Moment hierarchy for the mixed-spin (1, 2) Heisenberg model on a bond-depleted body-centred cubic lattice, J = (−0.3, 1, 0.6, 1)

Spins 1 (A sites) and 2 (B sites) sit on an infinite body-centred cubic lattice with 1/8 of its bonds removed. Its 3D cell has four sites (A1, A2, B1, B2), and A2(0,1,0) is A2 shifted by (0,1,0) cells. Each cell's 14 bonds form four symmetry classes:
class 1, J₁ = −0.3: A1–A2(0,1,0), A1–A2(−1,1,0) (making chains)
class 2, J₂ = 1: B1–B2, B1–B2(−1,0,0) (making chains)
class 3, J₃ = 0.6: A1–A2, A1–A2(−1,0,0) (making chains)
class 4, J₄ = 1: A1–B1, A1–B1(−1,0,0), A1–B1(0,0,1), A1–B1(−1,0,1), A2–B2, A2–B2(−1,0,0), A2–B2(0,0,1), A2–B2(−1,0,1) (making sheets)
H = Σ J Sᵢ·Sⱼ counts each bond once, with ħ = 1. Bound the ground-state energy per site, e.

Bounds and proved ranges are rounded outwards (lower ends down, upper ends up). Gaps and percentages come from the printed numbers.

Let c₁, c₂, c₃, c₄ be the means of ⟨S·S⟩ over each class. Then e = −0.15 c₁ + 0.5 c₂ + 0.3 c₃ + 2c₄. Adding angular momenta shows −c₁ ≥ −1 on a bond, 4c₄ ≥ −9 on a four-arm star (A1, B1, B1(−1,0,0), B1(0,0,1), B1(−1,0,1)), 2c₃ + 4c₄ ≥ −11 on a six-arm star (A1, A2, A2(−1,0,0), B1, B1(−1,0,0), B1(0,0,1), B1(−1,0,1)) and 2c₂ + 4c₄ ≥ −18 on a six-arm star (B1, A1, A1(1,0,0), A1(0,0,−1), A1(1,0,−1), B2, B2(−1,0,0)). Multiplying by 0.15, 0.1, 0.15 and 0.25 and summing gives e ≥ −7.2000.

Any state bounds e from above. These repeat a unit along the given cell vectors, perhaps with commuting or disjoint gates on top, so that interval arithmetic can evaluate them on the infinite lattice.
optimized unit | repeated by | e ≤
eight unentangled spins | (1,0,0) (0,2,0) (0,0,1) | −6.45 + 10⁻⁶
eight spins with 28 commuting gates exp(−iθSᶻSᶻ), one a bond, in local axes | (1,0,0) (0,2,0) (0,0,1) | −6.8194
two 8-site clusters | (1,0,1) (1,0,−1) (0,2,0) | −6.6900
two 8-site clusters joined by eight 2-site gates | (1,0,1) (1,0,−1) (0,2,0) | −6.7652

The matrix ⟨P†Q⟩ over any list of operators is positive semidefinite in every state. A ground state averaged over symmetries keeps its energy, so entries can be equated under translations and 8 point operations, and many vanish or coincide by spin symmetries and time reversal. Optimizing over the remaining entries, or moments, is a semidefinite program, whose dual certificate is verified in interval arithmetic. Lists are centred on A1 and B1, with 1 included, and reach is the sum of an operator's sites' distances from the centre, in bonds. For example, with A1, A2(0,1,0), A2 as sites 0 to 2, the matrix's real part, summed over components, includes
P \ Q | S₀ | S₁ | S₂ | iS₀×S₁ | iS₀×S₂
S₀ | 2 | c₁ | c₃ | −c₁ | −c₃
S₁ | c₁ | 2 | ⟨S₁·S₂⟩ | c₁ | 0
S₂ | c₃ | ⟨S₁·S₂⟩ | 2 | 0 | c₃
iS₀×S₁ | −c₁ | c₁ | 0 | 4 − c₁ − ⟨(S₀·S₁)²⟩ | 2⟨S₁·S₂⟩ − Re⟨(S₀·S₁)(S₀·S₂)⟩
iS₀×S₂ | −c₃ | 0 | c₃ | 2⟨S₁·S₂⟩ − Re⟨(S₀·S₁)(S₀·S₂)⟩ | 4 − c₃ − ⟨(S₀·S₂)²⟩

rung | operators added (how many at each centre) | moments | e ≥ | relative gap to −6.8194 | uncertified c₁, c₂, c₃, c₄ | seconds
1 | Sᵢ to reach 1 (9+7) | 16 | −10.8283 | 59% | 2.00, −6.00, −2.00, −3.46 | <0.1
2 | Sᵢ to reach 3 (91+77) | 215 | −10.8283 | 59% | 2.00, −6.00, −2.00, −3.46 | 0.1
3 | Sᵢ·Sⱼ on bonds to reach 1 (8+6) | 236 | −10.8283 | 59% | 2.00, −6.00, −2.00, −3.46 | 0.1
4 | Sᵢ×Sⱼ on bonds to reach 1 (8+6) | 236 | −7.0939 | 4.0% | 0.89, −4.47, −1.05, −2.20 | 0.2
5 | rank-2 SᵢSⱼ on bonds to reach 1 (8+6) | 236 | −7.0939 | 4.0% | 0.89, −4.47, −1.05, −2.20 | 0.2
6 | products of spins two steps apart to reach 2 (162+105) | 1297 | −6.9660 | 2.1% | 0.90, −4.42, −1.02, −2.16 | 2
7 | Sᵢ to reach 4 (189+171); Sᵢ·Sⱼ on bonds to reach 3 (56+44); Sᵢ×Sⱼ on bonds to reach 3 (56+44) | 3614 | −6.9397 | 1.8% | 0.89, −4.40, −1.02, −2.15 | 27
Rank 2 is the symmetric traceless part of the tensor product, and pairs two steps apart get all three products. The levels of a bond require −c₁ ≥ −1, but rungs 1, 2 and 3 have −2.00, −2.00 and −2.00. Rung 4 has −0.89.

Starting from rung 6's −6.9660, each group of operators is either dropped or extended by one shell, and the extensions' gains were used to choose rung 7:
operators | e ≥ if dropped | next reach (how many) | moments | e ≥ if extended
Sᵢ | −8.5121 | 4 (189+171) | 1541 | −6.9428
Sᵢ·Sⱼ on bonds | −7.0339 | 3 (56+44) | 2047 | −6.9660
Sᵢ×Sⱼ on bonds | −7.0339 | 3 (56+44) | 2734 | −6.9561
rank-2 SᵢSⱼ on bonds | −6.9661 | not run | – | –
products of spins two steps apart | −7.0939 | not run | – | –
Dropping Sᵢ costs most, 1.5461 or 1055% of that rung's gap. Of the extensions that were run, that of Sᵢ gains most, 0.0232 or 16% of that rung's gap. Adding Sᵢ×Sⱼ on bonds gained 3.7344 at first, but only 0.0679 of that is lost by dropping them now.

Rung 7 raises the −7.2000 worked out above to −6.9397, with a separate certificate that isn't printed. So −6.9397 ≤ e ≤ −6.8194, which is 0.3694 to 0.4897 below the unentangled state's −6.45. Quantum Monte Carlo on 1152 sites at temperature 1/20 gives an uncertified −6.8967 ± 0.0012, 36% of the way from the lower bound to the upper. Minimizing and maximizing a mean under rung 6 and e ≤ −6.8194 bounds it too.
symmetry-averaged mean | rung 7, uncertified | best trial state | proved range
c₁ | 0.887 | 0.944 | ≥ −0.166
c₂ | −4.404 | −4.283 | −4.660 to −3.975
c₃ | −1.022 | −1.005 | not run
c₄ | −2.149 | −2.117 | −2.216 to −2.003
S·S on A1–A1(1,0,0) (2 steps) | 0.964 | not run | ≥ 0.772
S·S on A1–B2(−1,0,0) (2 steps) | 1.948 | not run | ≥ 1.737
S·S on A1–A2(1,0,0) (3 steps) | −0.945 | not run | −1.331 to −0.460
S·S on A1–A2(0,0,1) (3 steps) | −0.950 | not run | not run
S·S on A1–A1(2,0,0) (4 steps) | 0.946 | not run | not run

At other values of J₃, rung 6 and a state with commuting gates, its repeating unit and angles chosen afresh for each row, give these bounds, beside the rung's uncertified means:
J₃ | e ≥ | e ≤ | relative gap | c₁ | c₂ | c₃ | c₄ | S·S on A1–A1(1,0,0)
0 | −6.6694 | −6.5271 | 2.2% | 0.90 | −4.39 | −0.95 | −2.17 | 0.97
0.2 | −6.7658 | −6.6224 | 2.2% | 0.90 | −4.40 | −0.98 | −2.17 | 0.97
0.4 | −6.8648 | −6.7199 | 2.2% | 0.90 | −4.41 | −1.00 | −2.16 | 0.97
0.8 | −7.0693 | −6.9208 | 2.1% | 0.90 | −4.43 | −1.04 | −2.15 | 0.97
1 | −7.1745 | −7.0240 | 2.1% | 0.89 | −4.44 | −1.06 | −2.15 | 0.97
1.4 | −7.3897 | −7.2349 | 2.1% | 0.89 | −4.45 | −1.09 | −2.13 | 0.97